Young-diagram inequalities for an SU(3) strip with three sites, two triangles and four squares per cell

For each n ∈ ℤ, the sites aₙ, bₙ and cₙ have three states (colours), P swaps two sites, and

H = Σₙ [2 [P(aₙ, bₙ) + P(aₙ, bₙ₊₁) + P(bₙ, aₙ₊₁) + P(bₙ, cₙ₊₁) + P(cₙ, bₙ₊₁) + P(cₙ, cₙ₊₁)] + P(aₙ, cₙ)].

Bound the ground-state energy per cell, e, in exact rationals.

Bounds and percentage ranges are rounded outwards (lower ends down, upper ends up), but values after ≈ are rounded to the nearest. The gap and percentages come from the printed bounds.

Averaged over n, let x = ⟨P(aₙ, bₙ)⟩, y = ⟨P(aₙ, cₙ)⟩, z = ⟨P(aₙ, bₙ₊₁) + P(bₙ, aₙ₊₁)⟩/2, u = ⟨P(bₙ, cₙ₊₁) + P(cₙ, bₙ₊₁)⟩/2 and v = ⟨P(cₙ, cₙ₊₁)⟩, so that e = 2x + y + 4z + 4u + 2v. A block here is two groups of sites, with one coupling inside each and one between them. The sum P(A) of all swaps in a group equals Σ(column − row) over the boxes of its Young diagram, which has at most three rows and is written by row lengths. The swaps across are P(A; B) = P(A ∪ B) − P(A) − P(B), and α⊗β → γ gives the diagrams of A, B and A ∪ B. A block's lowest level, averaged over its images under the lattice's symmetries, is a linear inequality on the means, and a linear program combines these.

Single bonds give x ≥ −1, y ≥ −1, z ≥ −1, u ≥ −1 and v ≥ −1, so e ≥ −2 − 1 − 4 − 4 − 2 = −13. Such blocks of three gain nothing in x, y, z, u and v alone.

Blocks of four sites:
- P(c₁, a₂; b₂, c₂) is least for [11]⊗[2] → [211], at −2 + 1 − 1 = −2, tied with [2]⊗[11] → [211] and [2]⊗[2] → [22], so x + y + u + v ≥ −2 (the last optimum had −4).
- P(a₁, a₂; b₁, b₂) is least for [11]⊗[2] → [211], at −2 + 1 − 1 = −2, tied with [2]⊗[11] → [211] and [2]⊗[2] → [22], so x + z ≥ −1 (was −2).
- P(b₁, c₂, b₃; a₂) is least for [21]⊗[1] → [211], at −2 − 0 = −2, so y + 2z ≥ −2 (was −3).
- P(b₁, b₃; a₂, c₂) is least for [11]⊗[2] → [211], at −2 + 1 − 1 = −2, tied with [2]⊗[11] → [211] and [2]⊗[2] → [22], so z + u ≥ −1 (was −2).
- P(c₁, c₃; b₂, c₂) is least for [11]⊗[2] → [211], at −2 + 1 − 1 = −2, tied with [2]⊗[11] → [211] and [2]⊗[2] → [22], so u + v ≥ −1 (was −2).
Then e = (2/3)(x + y + u + v) + (4/3)(x + z) + (1/3)(y + 2z) + 2(z + u) + (4/3)(u + v) ≥ −4/3 − 4/3 − 2/3 − 2 − 4/3 = −20/3 ≈ −6.6667. An optimal point is x = −1/3, y = −2/3, z = −2/3, u = −1/3, v = −2/3.

Blocks of five sites:
- P(b₁, b₂, c₂, b₃; a₂) is least for [22]⊗[1] → [221], at −2 − 0 = −2, tied with [31]⊗[1] → [311], so x + y + 2z ≥ −2 (was −7/3).
Then e = (1/2)(x + y + 2z) + (1/2)(x + y + u + v) + (x + z) + 2(z + u) + (3/2)(u + v) ≥ −1 − 1 − 1 − 2 − 3/2 = −13/2 = −6.5. An optimal point is x = −1/2, y = −1/2, z = −1/2, u = −1/2, v = −1/2.

Blocks of six sites:
- P(b₁, c₁, a₂, b₃, c₃; c₂) is least for [32]⊗[1] → [321], at 0 − 2 = −2, tied with [41]⊗[1] → [411], so y + 2u + 2v ≥ −2 (was −5/2).
Then e = 2(x + z) + (y + 2u + 2v) + 2(z + u) ≥ −2 − 2 − 2 = −6. An optimal point is x = 0, y = 0, z = −1, u = 0, v = −1.

Bring in the uncoupled p = ⟨P(bₙ, bₙ₊₂)⟩, which must cancel in the end:
- P(a₁, c₁, a₂, a₃, c₃; b₂) is least for [32]⊗[1] → [321], at 0 − 2 = −2, tied with [41]⊗[1] → [411], so x + 2z + 2u ≥ −2.
- P(b₁, a₂, c₂, a₃, a₄; b₃) is least for [32]⊗[1] → [321], at 0 − 2 = −2, tied with [41]⊗[1] → [411], so x + 2z + u + p ≥ −2.
- 2P(b₁, b₃; a₂) − P(b₁, b₃) is least for [11]⊗[1] → [111], at 2(−3 + 1) − (−1) = −3, tied with [2]⊗[1] → [21], so 4z − p ≥ −3.
Then e = (8/9)(x + z) + (8/9)(x + 2z + 2u) + (2/9)(x + 2z + u + p) + (y + 2u + 2v) + (2/9)(4z − p) ≥ −8/9 − 16/9 − 4/9 − 2 − 2/3 = −52/9 ≈ −5.7778. An optimal point is x = −2/9, y = −1/9, z = −7/9, u = −1/9, v = −5/6, p = −1/9.

All two-group blocks of up to six among nine consecutive sites (ordered a₁, b₁, c₁, a₂, …), with 18 unknowns, give e ≥ −217/38 ≈ −5.7105 from 9 inequalities, a separate certificate that is not printed. The uncoupled p was picked with hindsight, by trying subsets of the means in this program's certificate.

From above, take products of antisymmetrized blocks. A swap is −1 inside one, and between blocks its mean is the chance of equal colours. Periods of 1, 2, 3 and 4 cells were searched.
- Single sites, repeated every two cells: give colour 1 to a₁, a₂, colour 2 to b₁, c₁ and colour 3 to b₂, c₂. Then x = 0, y = 0, z = 0, u = 0 and v = 0, so e ≤ 0.
- Pairs, repeated every two cells: antisymmetrize a₁b₁ in colours {1, 2} and a₂b₂ in colours {2, 3}; give colour 1 to c₁ and colour 3 to c₂. Then x = −1, y = 1/2, z = 1/4, u = 0 and v = 0, so e ≤ −1/2 = −0.5.
- Up to three sites, repeated every cell: antisymmetrize a₁c₁b₂ in a singlet. Then x = 1/3, y = −1, z = (1/3 − 1)/2 = −1/3, u = (−1 + 1/3)/2 = −1/3 and v = 1/3, so e ≤ −7/3 ≈ −2.3333.

Numerically, weighted clusters of 9 sites certify e ≥ −4.938 (0.8 s for the best cluster tried), and a matrix-product state of bond dimension 32 certifies e ≤ −3.760 (3 s). The gap between the rational bounds −217/38 (from all two-group blocks) and −7/3 is 3.38, about 42% of the best upper bound's depth below the infinite-temperature energy of 13/3. By the numerical bounds, the rational lower bound's own error is 22 to 58% of that gap.

The matrix-product state has x = −0.210, y = −0.720, z = −0.297, u = −0.282, v = −0.152 and p = 0.568 (uncertified).

With coupling J on the x, z, u and v bonds, e = Jx + y + 2Jz + 2Ju + Jv. Leaving out the uncoupled pairs, the inequalities above give:

J | optimal x, y, z, u, v | e ≥
0 to 1 | −1/2, −1, −1/4, −1/2, 0 | −1 − 2J
1 to 4 | 0, 0, −1, 0, −1 | −3J